Casimir bounds for spins 1/2 on a 15-site fragment of the kagome lattice

All 15 sites have spin s = 1/2. H = Σ J Sᵢ·Sⱼ over 20 bonds:
J = 1 on 1–3, 1–4, 2–3, 2–6, 3–4, 3–6, 5–7, 6–8, 6–9, 7–8, 7–10, 8–9, 8–10, 9–11, 10–13, 10–14, 12–13, 12–15, 13–14, 13–15
Bound E₀, the lowest of its 32,768 energies, by splitting H into solvable pieces.

Bounds are rounded outwards (lower ones down, upper ones up). Gaps, the slack and its shares come from the printed numbers.

If H is a sum of pieces, E₀ is at least the sum of their lowest eigenvalues. S(A) sums the spins on the sites A, so S(A)² = Σ s(s+1) + 2Σ Sᵢ·Sⱼ. Two such spins of sizes a and b, coupled to c (written a ⊗ b → c), have S(A)·S(B) = [c(c+1) − a(a+1) − b(b+1)]/2. Images are under the 8 symmetries generated by (12 15), (1 4) and (1 12)(2 14)(3 13)(4 15)(5 11)(6 10)(7 9).

Minimizing each bond, E₀ ≥ −20×(1/2)×(1/2 + 1) = −15. That would need S₃·S(1,2,4,6) = −4×0.75 = −3, below its minimum −1.5.

A star is a site with some of its neighbours. A linear program shares the couplings among stars:
  0.5 S₃·S(1,2,4,6) ≥ −0.5×(1/2)×(2 + 1) = −0.75; likewise S₁₃·S(10,12,14,15)
  0.5 S₆·S(2,3,8,9) ≥ −0.5×(1/2)×(2 + 1) = −0.75; likewise S₁₀·S(7,8,13,14)
  0.5 S₈·S(6,7,9,10) ≥ −0.5×(1/2)×(2 + 1) = −0.75
  0.5 S₁·S(3,4) ≥ −0.5×(1/2)×(1 + 1) = −0.5; likewise S₄·S(1,3), S₁₂·S(13,15) and S₁₅·S(12,13)
  0.5 S₂·S(3,6) ≥ −0.5×(1/2)×(1 + 1) = −0.5; likewise S₁₄·S(10,13)
  0.5 S₇·S(5,8) ≥ −0.5×(1/2)×(1 + 1) = −0.5; likewise S₉·S(8,11)
  0.5 S₇·S(5,10) ≥ −0.5×(1/2)×(1 + 1) = −0.5; likewise S₉·S(6,11)
Pairs in several pieces get their full J: 2×0.5 = 1 on 1–3, 1–4, 2–3, 2–6, 3–6, 5–7, 6–8, 6–9, 7–8 (and pairs equivalent by symmetry). So E₀ ≥ −2×0.75 − 2×0.75 − 0.75 − 4×0.5 − 2×0.5 − 2×0.5 − 2×0.5 = −8.75. No weights do better: ⟨Sᵢ·Sⱼ⟩ = −0.375 on 1–3, 3–4, 12–13, 13–15; −0.625 on 1–4, 12–15; −0.5 on 2–3, 2–6, 6–8, 8–10, 10–14, 13–14; −0.25 on 3–6, 6–9, 7–8, 7–10, 8–9, 10–13; −0.75 on 5–7, 9–11 obeys all such inequalities at this energy. But it makes S(1,3,4)² = 2.25 + 2×(−2×0.375 − 0.625) = −0.5, below its minimum 0.75.

Adding triangles:
  0.5 S(1,3,4)² ≥ 0.5×(1/2)×(3/2) = 0.375; likewise S(12,13,15)²
  0.5 S(2,3,6)² ≥ 0.5×(1/2)×(3/2) = 0.375; likewise S(10,13,14)²
  0.5 S(6,8,9)² ≥ 0.5×(1/2)×(3/2) = 0.375; likewise S(7,8,10)²
  S₅·S₇ ≥ −(1/2)×(1/2 + 1) = −0.75; likewise S₉·S₁₁
Subtract the squares' s(s+1) terms, 9×0.75 = 6.75. So E₀ ≥ 2×0.375 + 2×0.375 + 2×0.375 − 2×0.75 − 6.75 = −6.

S(A)², S(B)² and S(A)·S(B) commute, so mixed pieces are solvable too, bonded or not:
  −(1/4) S(5,7)·S(8,10) + (1/8) S(5,7)² is least at 1 ⊗ 1 → 2: −(1/4)×1 + (1/8)×2 = 0 [2 images]
  (1/8) S(6,7)·S(8,10) + (1/8) S(8,10)² is least at 1 ⊗ 1 → 0: (1/8)×(−2) + (1/8)×2 = 0 [2 images]
  (3/4) S₇·S(5,8,10) + (1/8) S(5,8,10)² is least at 1/2 ⊗ 3/2 → 1: (3/4)×(−5/4) + (1/8)×(15/4) = −15/32 [2 images]
  (1/2) S(1,3,4)² ≥ (1/2)×(1/2)×(3/2) = 3/8; likewise S(12,13,15)²
  (1/2) S(2,3,6)² ≥ (1/2)×(1/2)×(3/2) = 3/8; likewise S(10,13,14)²
  (3/16) S(6,8,9)² ≥ (3/16)×(1/2)×(3/2) = 9/64; likewise S(7,8,10)²
  −(1/4) S₆·S₁₀ ≥ −(1/4)×(1/2)×(1/2) = −1/16
Pairs in several pieces get their full J: 3/4 + 1/4 = 1 on 5–7; 1/4 − 1/4 = 0 on 5–8, 5–10; 3/8 + 2×1/4 + 1/8 = 1 on 6–8; 3/4 + 3/8 + 1/8 − 1/4 = 1 on 6–9, 7–8; 2×1/8 − 1/4 = 0 on 6–10 (and pairs equivalent by symmetry). Subtract the squares' s(s+1) terms, (71/8)×(3/4) = 213/32. So E₀ ≥ −2×15/32 + 2×3/8 + 2×3/8 + 2×9/64 − 1/16 − 213/32 = −47/8.

Any state's mean energy bounds E₀ from above. A collinear state with 3, 5, 9, 10, 12 down frustrates 1–4, 2–6, 6–8, 7–8, 13–14, 13–15 and gives −14×0.25 + 6×0.25 = −2. In a coupled state Sᵢ acts as gᵢS(A) (projection theorem), with g = 1 at first. Joining A to B adds the energy K times the product S(A)·S(B), where K = Σ J gᵢgⱼ over the bonds between them:
  Align S(6,10) to 1: g = 1/2.
  S₁₃ with S₁₄, 1/2 ⊗ 1/2 → 0: product (0 − 0.75 − 0.75)/2 = −0.75, K = 1, energy −0.75.
  S₁ with S₄, 1/2 ⊗ 1/2 → 0: product (0 − 0.75 − 0.75)/2 = −0.75, K = 1, energy −0.75.
  S₉ with S₁₁, 1/2 ⊗ 1/2 → 0: product (0 − 0.75 − 0.75)/2 = −0.75, K = 1, energy −0.75.
  S₁₂ with S₁₅, 1/2 ⊗ 1/2 → 0: product (0 − 0.75 − 0.75)/2 = −0.75, K = 1, energy −0.75.
  S₂ with S₃, 1/2 ⊗ 1/2 → 0: product (0 − 0.75 − 0.75)/2 = −0.75, K = 1, energy −0.75.
  S₅ with S₇, 1/2 ⊗ 1/2 → 0: product (0 − 0.75 − 0.75)/2 = −0.75, K = 1, energy −0.75.
  S(6,10) with S₈, 1 ⊗ 1/2 → 1/2: product (0.75 − 2 − 0.75)/2 = −1, K = 2×1×(1/2) = 1, energy −1.
So E₀ ≤ −6×0.75 − 1 = −5.5, with S = 1/2 carried by S(6,8,10).

method | certified E₀ | relative gap to −5.6732
20 bonds | ≥ −15.0000 | 164%
+ 69 stars | ≥ −8.7500 | 54%
+ 6 triangles | ≥ −6.0000 | 5.8%
13 pieces as above | ≥ −5.8750 | 3.6%
SDP, ⟨O†O⟩ ≥ 0 for O linear in the spins (43 moments, <0.1 s) | ≥ −8.2501 | 45%
SDP, O quadratic (1272 moments, 3 s) | ≥ −5.6822 | 0.16%
collinear | ≤ −2.0000 | 65%
coupled | ≤ −5.5000 | 3.1%
matrix-product state (6 multiplets kept, S = 1/2, 1 s) | ≤ −5.6732 | 0

Uncertified ⟨Sᵢ·Sⱼ⟩, averaged over images, in the matrix-product state (coupled state in brackets): 0.000 (0.000) on 1–3, −0.750 (−0.750) on 1–4, −0.750 (−0.750) on 2–3, 0.000 (0.000) on 2–6, 0.000 (0.000) on 3–6, −0.688 (−0.750) on 5–7, −0.463 (−0.500) on 6–8, −0.162 (0.000) on 6–9, −0.023 (0.000) on 7–8. The last split's slack, −5.6732 + 5.875 = 0.2018, divides among its pieces by how far their means in that state (from unrounded correlations) exceed their minima:
piece | mean | minimum | share with images
0.1875 S(6,8,9)² | 0.1786 | 9/64 | 38%
−0.25 S(5,7)·S(8,10) + 0.125 S(5,7)² | 0.031 | 0 | 31%
0.125 S(6,7)·S(8,10) + 0.125 S(8,10)² | 0.015 | 0 | 15%
0.75 S₇·S(5,8,10) + 0.125 S(5,8,10)² | −0.4588 | −15/32 | 10%
−0.25 S₆·S₁₀ | −0.049 | −0.0625 | 7%
0.5 S(1,3,4)² | 0.375 | 0.375 | 0%
0.5 S(2,3,6)² | 0.375 | 0.375 | 0%
Rounding makes the shares total 101%.